The best constant in an uncertainty relation for ⟨r⁵⟩

(a) For a particle in two dimensions and ħ = 1, let K be the infimum of ⟨p²⟩⟨r⁵⟩^(2/5). Enclose K, and compare it with Heisenberg's 1 for ⟨p²⟩⟨r²⟩.
(b) For a particle in two dimensions and ħ = 1, let K be the infimum of ⟨p²⟩⟨r⁵⟩^(2/5) over states with angular momentum ℓ = 2. Enclose K, and compare it with Heisenberg's 9 for ⟨p²⟩⟨r²⟩.
(c) For a particle in two dimensions and ħ = 1, let K be the infimum of ⟨p²⟩⟨r⁵⟩^(2/5) over states with angular momentum ℓ = 3. Enclose K, and compare it with Heisenberg's 16 for ⟨p²⟩⟨r²⟩.

Bounds are rounded outwards (lower ones down, upper ones up). Gaps and percentages come from the rounded numbers as printed.

(a) Dilating a state turns ⟨p²⟩ + ⟨r⁵⟩ into ⟨p²⟩/s² + s⁵⟨r⁵⟩. Minimizing over dilations shows that for H = p² + V, with V = r⁵, the lowest energy E₀ satisfies K = (5·2^(2/5)·7^(3/5)/49)E₀^(7/5). The ground state has no node, so work among radial states. Here ∇²ψ = ψ″ + ψ′/r, with weight r.

For real W(r), integrating ‖ψ′ + Wψ‖² by parts gives H = A†A + U, with A = d/dr + W and U = V + div W − W², where div W = W′ + W/r (it is enough to treat ψ that vanish near r = 0). As A†A ≥ 0, E₀ ≥ inf U, and a number lies under U if the difference can be written with no negative term.

With W = ar, U = r⁵ − a²r² + 2a, and inf U is largest near a = 1.30. For W = 3r/2,
  div W = 3 and W² = 9r²/4
  U = r⁵ − 9r²/4 + 3
  U − 5/3 = r⁵ − 9r²/4 + 4/3 = (r − 1)²(r³ + 2r² + 3r + 1) + (3/4)(r − 2/3)² ≥ 0
so E₀ ≥ 5/3 > 1.66. Hence K ≥ (5·2^(2/5)·7^(3/5)/49)(5/3)^(7/5) > 0.88.

Upper bound. The mean energy of any trial state is at least E₀. The state ψ = e^(−a²r²/2) has ⟨rⁿ⁺²⟩/⟨rⁿ⟩ = (n + 2)/(2a²) and ⟨r⟩ = √π/(2a), and kinetic energy a². So ⟨H⟩ = a² + 15√π/(8a⁵), which has a minimum near a = 1.35, and a = 4/3 gives E₀ ≤ 16/9 + 3645√π/8192 < 2.567. The same formula turns that into K ≤ (5·2^(2/5)·7^(3/5)/49)(2.567)^(7/5) < 1.62.

Power means grow with the power, so Heisenberg's relation gives K ≥ 1, which beats completing the square here.

So 1.00 ≤ K ≤ 1.62, a gap of 40% of K itself. Numerically (uncertified) K ≈ 1.547. On the same scale the lower bounds 0.88 and 1.00 miss it by 43% and 35%, and the upper by 4.7%.

(b) Minimizing over dilations shows that for H = p² + V, with V = r⁵, the lowest energy E₀ with angular momentum ℓ = 2 satisfies K = (5·2^(2/5)·7^(3/5)/49)E₀^(7/5). Writing ψ = r²e^(2iθ)f(r) makes f a radial function in 6 dimensions, with ∇²f = f″ + 5f′/r and weight r⁵.

For real W(r), integrating ‖f′ + Wf‖² by parts gives H = A†A + U, with A = d/dr + W and U = V + div W − W², where div W = W′ + 5W/r (it is enough to treat f that vanish near r = 0).

With W = ar, U = r⁵ − a²r² + 6a, and inf U is largest near a = 2.08. For W = 2r,
  div W = 12 and W² = 4r²
  U = r⁵ − 4r² + 12
  U − 43/5 = r⁵ − 4r² + 17/5 = r(r − 7/6)²(r² + 7r/3 + 49/12) + (127/54)(r − 6/5)² + 187r/2160 + 1/75 ≥ 0
so E₀ ≥ 43/5 = 8.6. Hence K ≥ (5·2^(2/5)·7^(3/5)/49)(43/5)^(7/5) > 8.80.

Upper bound. The state f = e^(−a²r²/2) has ⟨rⁿ⁺²⟩/⟨rⁿ⟩ = (n + 6)/(2a²) and ⟨r⟩ = 15√π/(16a), and kinetic energy 3a². So ⟨H⟩ = 3a² + 945√π/(64a⁵), which has a minimum near a = 1.55, and a = 3/2 gives E₀ ≤ 27/4 + 35√π/18 < 10.197. The same formula turns that into K ≤ (5·2^(2/5)·7^(3/5)/49)(10.197)^(7/5) < 11.18.

Power means grow with the power, so Heisenberg's relation gives K ≥ 9, which beats completing the square here.

So 9.00 ≤ K ≤ 11.18, a gap of 20% of K itself. Numerically (uncertified) K ≈ 10.812. On the same scale the lower bounds 8.80 and 9.00 miss it by 19% and 17%, and the upper by 3.4%.

(c) Minimizing over dilations shows that for H = p² + V, with V = r⁵, the lowest energy E₀ with angular momentum ℓ = 3 satisfies K = (5·2^(2/5)·7^(3/5)/49)E₀^(7/5). Writing ψ = r³e^(3iθ)f(r) makes f a radial function in 8 dimensions, with ∇²f = f″ + 7f′/r and weight r⁷.

For real W(r), integrating ‖f′ + Wf‖² by parts gives H = A†A + U, with A = d/dr + W and U = V + div W − W², where div W = W′ + 7W/r (it is enough to treat f that vanish near r = 0).

With W = ar, U = r⁵ − a²r² + 8a, and inf U is largest near a = 2.35. For W = 5r/2,
  div W = 20 and W² = 25r²/4
  U = r⁵ − 25r²/4 + 20
  U − 13 = r⁵ − 25r²/4 + 7 = (r − 4/3)²(r³ + 8r²/3 + 16r/3 + 17/12) + (49/27)(r − 11/7)² ≥ 0
so E₀ ≥ 13. Hence K ≥ (5·2^(2/5)·7^(3/5)/49)(13)^(7/5) > 15.69.

Upper bound. The state f = e^(−a²r²/2) has ⟨rⁿ⁺²⟩/⟨rⁿ⟩ = (n + 8)/(2a²) and ⟨r⟩ = 35√π/(32a), and kinetic energy 4a². So ⟨H⟩ = 4a² + 3465√π/(128a⁵), which has a minimum near a = 1.63, and a = 5/3 gives E₀ ≤ 100/9 + 168399√π/80000 < 14.843. The same formula turns that into K ≤ (5·2^(2/5)·7^(3/5)/49)(14.843)^(7/5) < 18.90.

Power means grow with the power, so Heisenberg's relation gives K ≥ 16, which beats completing the square here.

So 16.00 ≤ K ≤ 18.90, a gap of 16% of K itself. Numerically (uncertified) K ≈ 18.453. On the same scale the lower bounds 15.69 and 16.00 miss it by 15% and 13%, and the upper by 2.4%.